A ground-state bootstrap for a spin-½ chain with XYY and XZ terms

Each site n ∈ ℤ has a spin ½, with Pauli matrices Xₙ, Yₙ, Zₙ, and

H = Σₙ [−XₙYₙ₊₁Yₙ₊₂ + 0.75 XₙZₙ₊₁].

Without a trial state, bound ⟨XₙZₙ₊₁⟩ and the energy per site, e, in every translation-invariant ground state.

Bounds are rounded outwards (lower ones down, upper ones up). Widths and percentages come from the printed bounds.

A ground state is stationary and no local operator A can lower its energy, so ⟨[H, A]⟩ = 0 and ⟨A†[H, A]⟩ ≥ 0. Here

[H, Xₙ] = 2i(0.75Xₙ₋₁Yₙ + Xₙ₋₂Yₙ₋₁Zₙ + Xₙ₋₁ZₙYₙ₊₁),
[H, Yₙ] = 2i(−0.75Xₙ₋₁Xₙ + 0.75ZₙZₙ₊₁ − ZₙYₙ₊₁Yₙ₊₂),
[H, Zₙ] = 2i(−0.75YₙZₙ₊₁ − Xₙ₋₂Yₙ₋₁Xₙ − Xₙ₋₁XₙYₙ₊₁ + YₙYₙ₊₁Yₙ₊₂).

A semidefinite program over locally translation-invariant density matrices on four spins gives only ⟨XₙZₙ₊₁⟩ ≥ −0.708. Each line adds one equation, or the real part of one inequality, rescaled and with its strings translated to the origin. It was picked for its gain and brevity, from up to 12 violated ones tried at that step. Its value at the previous optimum and the program's new bound follow.
- A = 3Z₁X₂ − iZ₁Y₂: ⟨3X₁Z₂ − 52X₁Y₂Y₃ − 24X₁Y₂Y₃Z₄⟩ ≤ 0 (was 14.85), and now ⟨XₙZₙ₊₁⟩ ≥ −0.681.
- A = Y₁Z₂X₃: ⟨3Z₁X₃ − 4Z₁X₂Z₃ − 4X₁X₃X₄ − 3X₁X₂Z₃X₄⟩ = 0 (was −1.22), and now ⟨XₙZₙ₊₁⟩ ≥ −0.675.
- A = X₁Y₂: ⟨3X₁ − 4X₁Z₂ − 3X₁Y₂Y₃ − 3X₁Z₂Z₃ − 4X₁Y₂Z₃Y₄ + 4X₁Z₂Y₃Y₄⟩ = 0 (was 2.14), and now ⟨XₙZₙ₊₁⟩ ≥ −0.672.
- A = Z₁Y₂: ⟨4X₁X₂ − 4Y₁Y₃ − 3Z₁Z₂Z₃ + 4X₁Y₂X₃Y₄ + 4Z₁Z₂Y₃Y₄⟩ = 0 (was −1.20), and now ⟨XₙZₙ₊₁⟩ ≥ −0.667.

Starting afresh from ⟨XₙZₙ₊₁⟩ ≤ 0.708:
- A = 2Y₁ − iZ₁Z₂: ⟨5X₁Z₂ − 4X₁Y₂Y₃⟩ ≤ −2 (was 3.54), and now ⟨XₙZₙ₊₁⟩ ≤ 0.159.
- A = X₁Y₂: ⟨3X₁ − 4X₁Z₂ − 3X₁Y₂Y₃ − 3X₁Z₂Z₃ − 4X₁Y₂Z₃Y₄ + 4X₁Z₂Y₃Y₄⟩ = 0 (was −2.11), and now ⟨XₙZₙ₊₁⟩ ≤ 0.154.
- A = 2Y₁ + Y₁X₂ − 2iZ₁Z₂: ⟨6X₁ + 59X₁Z₂ − 46X₁Y₂Y₃ + 12X₁Z₂X₃ − 6X₁Z₂Z₃ − 8X₁Y₂Z₃Y₄ + 8X₁Z₂Y₃Y₄⟩ ≤ −24 (was −13.75), and now ⟨XₙZₙ₊₁⟩ ≤ 0.051.
- A = Y₁: ⟨3X₁X₂ − 3Z₁Z₂ + 4Z₁Y₂Y₃⟩ = 0 (was 1.20), and now ⟨XₙZₙ₊₁⟩ ≤ 0.046.

Starting afresh from e ≤ 0.941:
- A = Y₁ + 2iZ₁ − 2Y₁Z₂: ⟨6X₁ + 6Z₁ − 27X₁Z₂ − 8Y₁Y₂ + 42X₁Y₂Y₃ + 16X₁Z₂X₃ + 6X₁Z₂Z₃⟩ ≥ 12 (was −50.15), and now e ≤ 0.200.
- A = 2Y₁ + Y₁X₂ − 2iZ₁Z₂: ⟨6X₁ + 59X₁Z₂ − 46X₁Y₂Y₃ + 12X₁Z₂X₃ − 6X₁Z₂Z₃ − 8X₁Y₂Z₃Y₄ + 8X₁Z₂Y₃Y₄⟩ ≤ −24 (was 33.92), and now e ≤ −0.172.
- A = Y₁ − 2Y₁X₂ − 2iZ₁Z₂: ⟨6X₁ − 13X₁Z₂ + 32X₁Y₂Y₃ + 6X₁Z₂X₃ − 6X₁Z₂Z₃ − 8X₁Y₂Z₃Y₄ + 8X₁Z₂Y₃Y₄⟩ ≥ 6 (was −6.20), and now e ≤ −0.275.

The state may be averaged over complex conjugation and over the Pauli strings that commute with H, which settles many equations. With the remaining ones that fit the window (for single strings A within it), and the inequalities of all A on k adjacent spins, the bounds are as follows. Widths are those of e, relative to the estimate |e| ≈ 0.87579 from the trial state below.

spins | k | equations | ⟨XₙZₙ₊₁⟩ | e | width / |e| | time
3 | 1 | 2 | −0.708 to 0.534 | −1.217 to 0.001 | 139% | 0.04 s
4 | 2 | 8 | −0.651 to 0.002 | −0.933 to −0.397 | 61% | 0.1 s
5 | 3 | 32 | −0.589 to −0.239 | −0.8904 to −0.647 | 28% | 1 s
6 | 3 | 129 | −0.565 to −0.278 | −0.8903 to −0.662 | 26% | 20 s

A matrix-product state of bond dimension 32 has ⟨XₙZₙ₊₁⟩ = −0.5537 and proves e ≤ −0.87579. On five spins:

conditions | ⟨XₙZₙ₊₁⟩
equations only | −0.605 to 0.605
equations, k = 1 | −0.605 to 0.325
equations, k = 2 | −0.604 to −0.043
equations, k = 3 | −0.589 to −0.239
e ≤ −0.87579 only | −0.596 to −0.466
equations, k = 3, e ≤ −0.87579 | −0.588 to −0.496

The interval from commutators, of width 0.350, is 2.7 times wider than the one from the trial energy, of width 0.130. On five spins positivity alone gives e ≥ −0.8909, and commutators raise that to −0.8904, closing about 3% of its gap to −0.87579. Without a trial state, the best bounds are −0.565 ≤ ⟨XₙZₙ₊₁⟩ ≤ −0.278 and −0.8903 ≤ e ≤ −0.662. They come from the first table's row for six spins. The programs' certificates are not printed.